Bottom of the lowest band, from local energies, in a hexagonal lattice with plane group p31m

A particle in the infinite continuum has H = −∇² + V, where

V = 0.6 C₁ + 0.6 C₂ − 0.5 C₃
C₁ = cos x + cos y + cos(x − y)
C₂ = cos(2x − y) + cos(x − 2y) + cos(x + y)
C₃ = sin(2x − y) − sin(x − 2y) − sin(x + y)

The coordinates are the phases bᵢ·r of the cell's reciprocal basis, so ∇² = ∂x² + ∂x∂y + ∂y², with energies in units of ħ²b₁²/2m. Reciprocal vectors G = (h, j) have integer entries, and |G|² = h² + hj + j². Bound the least energy E₀, which is measured from V's mean.

Bounds are rounded outwards (lower ones down, upper ones up). Percentages come from the printed numbers.

Term by term V ≥ −(0.6×3 + 0.6×3 + 0.5×3) = −5.1, and subdividing the cell proves V ≥ v = −2.31. To improve on E₀ ≥ −2.31, write H = (∇ + ∇S)†·(∇ + ∇S) + ε, with S real and periodic. Here ε = V + ∇²S − |∇S|² is the local energy of exp(−S). The first term is nonnegative and annihilates exp(−S), so min ε ≤ E₀ ≤ max ε (Barta).

Build S from C₁, C₂ and C₃. Each symmetrized wave C below has −∇²C = tC, so its coefficient in ∇Cᵢ·∇Cⱼ is that in CᵢCⱼ times (tᵢ + tⱼ − t)/2.

wave | t | size at most
C₁ | 1 | 3
C₂ | 3 | 3
C₃ | 3 | 3
C₄ = cos 2x + cos 2y + cos(2x − 2y) | 4 | 3
C₅ = cos(3x − 2y) + cos(3x − y) + cos(2x − 3y) + cos(2x + y) + cos(x − 3y) + cos(x + 2y) | 7 | 6
C₆ = sin(3x − 2y) + sin(3x − y) − sin(2x − 3y) − sin(2x + y) − sin(x − 3y) − sin(x + 2y) | 7 | 6
C₇ = cos 3x + cos 3y + cos(3x − 3y) | 9 | 3
C₈ = cos(4x − 2y) + cos(2x − 4y) + cos(2x + 2y) | 12 | 3
C₉ = sin(4x − 2y) − sin(2x − 4y) − sin(2x + 2y) | 12 | 3

C₁² = 3/2 + C₁ + C₂ + (1/2) C₄, so |∇C₁|² = 3/2 + (1/2) C₁ − (1/2) C₂ − (1/2) C₄
C₁C₂ = C₁ + C₄ + (1/2) C₅, so ∇C₁·∇C₂ = (3/2) C₁ − (3/4) C₅
C₁C₃ = (1/2) C₆, so ∇C₁·∇C₃ = −(3/4) C₆
C₂² = 3/2 + C₂ + C₇ + (1/2) C₈, so |∇C₂|² = 9/2 + (3/2) C₂ − (3/2) C₇ − (3/2) C₈
C₂C₃ = −C₃ + (1/2) C₉, so ∇C₂·∇C₃ = −(3/2) C₃ − (3/2) C₉
C₃² = 3/2 − C₂ + C₇ − (1/2) C₈, so |∇C₃|² = 9/2 − (3/2) C₂ − (3/2) C₇ + (3/2) C₈

For S = s₁C₁ + s₂C₂ + s₃C₃, ε has mean −1.5 s₁² − 4.5 s₂² − 4.5 s₃², and its terms include C₁ times 0.6 − s₁ − 0.5 s₁² − 3 s₁s₂, C₂ times 0.6 − 3 s₂ + 0.5 s₁² − 1.5 s₂² + 1.5 s₃² and C₃ times −0.5 − 3 s₃ + 3 s₂s₃.

The coefficients 0.6, 0.2 and −1/6 would make ∇²S cancel V. Tuned for a term-by-term estimate, S = 0.21 C₁ + 0.2 C₂ − 0.2 C₃ gives
ε = −0.42615 + 0.24195 C₁ + 0.02205 C₂ − 0.02 C₃ + 0.02205 C₄ + 0.063 C₅ − 0.063 C₆ + 0.12 C₇ − 0.12 C₉.
The waves add up to at most 2.3942 in size, so E₀ ≥ −2.821, which is no better than v.

Tuned for the true minimum, S = 0.23 C₁ + 0.16 C₂ − 0.15 C₃ gives
ε = −0.2958 + 0.23315 C₁ + 0.1418 C₂ − 0.122 C₃ + 0.02645 C₄ + 0.0552 C₅ − 0.05175 C₆ + 0.07215 C₇ + 0.00465 C₈ − 0.072 C₉.
At (0, π), ε ≈ −0.760, and subdivision proves −0.762 ≤ ε ≤ 1.48 everywhere.

Since min ε is concave in S, it can be maximized numerically, and then proved by subdivision. The listed waves join S in order of their terms' sizes in the last ε above. The shortfall is measured from the upper end of −0.48829 ≤ E₀ ≤ −0.48828, which Ritz's method and a Schur complement give in 499 fully symmetric functions (the ground state is positive, so it has that symmetry).

waves in S | rounded coefficients of C₁, C₂, C₃ | E₀ ≥ | relative shortfall | time
C₁, C₂ and C₃ | 0.23, 0.16, −0.14 | −0.755 | 55% | 29 ms
+ C₅, C₆ | 0.29, 0.14, −0.17 | −0.684 | 40% | 47 ms
+ C₄, C₇, C₈, C₉ | 0.29, 0.18, −0.18 | −0.541 | 11% | 0.1 s
+ 9 more from the previous row's ε | 0.30, 0.19, −0.19 | −0.501 | 2.6% | 0.4 s
+ 18 more from the previous row's ε | 0.31, 0.19, −0.19 | −0.4901 | 0.37% | 2.5 s

Second-order perturbation theory gives −0.6²×(3/2)/1 − 0.6²×(3/2)/3 − 0.5²×(3/2)/3 ≈ −0.8450, which is provably too low, by about 73% of |E₀|.

Scale V by λ, and compare the first row's bound and relative shortfall with those of the Schur complement on the 4 functions of least t, which lowers λV among the rest to a floor proved afresh for each λ. Barta's bounds use the unrounded coefficients.

λ | E₀ at most | floor of λV | rounded coefficients in S | Barta | Schur
0.25 | −0.042800 | −0.578 | 0.10, 0.049, −0.042 | −0.0742 (73%) | −0.042879 (0.18%)
1 | −0.48828 | −2.31 | 0.23, 0.16, −0.14 | −0.755 (55%) | −0.523 (7.1%)
4 | −4.57 | −9.24 | 0.44, 0.37, −0.34 | −5.34 (17%) | −7.30 (60%)
16 | −27.1 | −37 | 0.87, 0.83, −0.71 | −28.3 (4.4%) | −41.5 (53%)

Barta's bound is the higher only at λ = 4 and 16.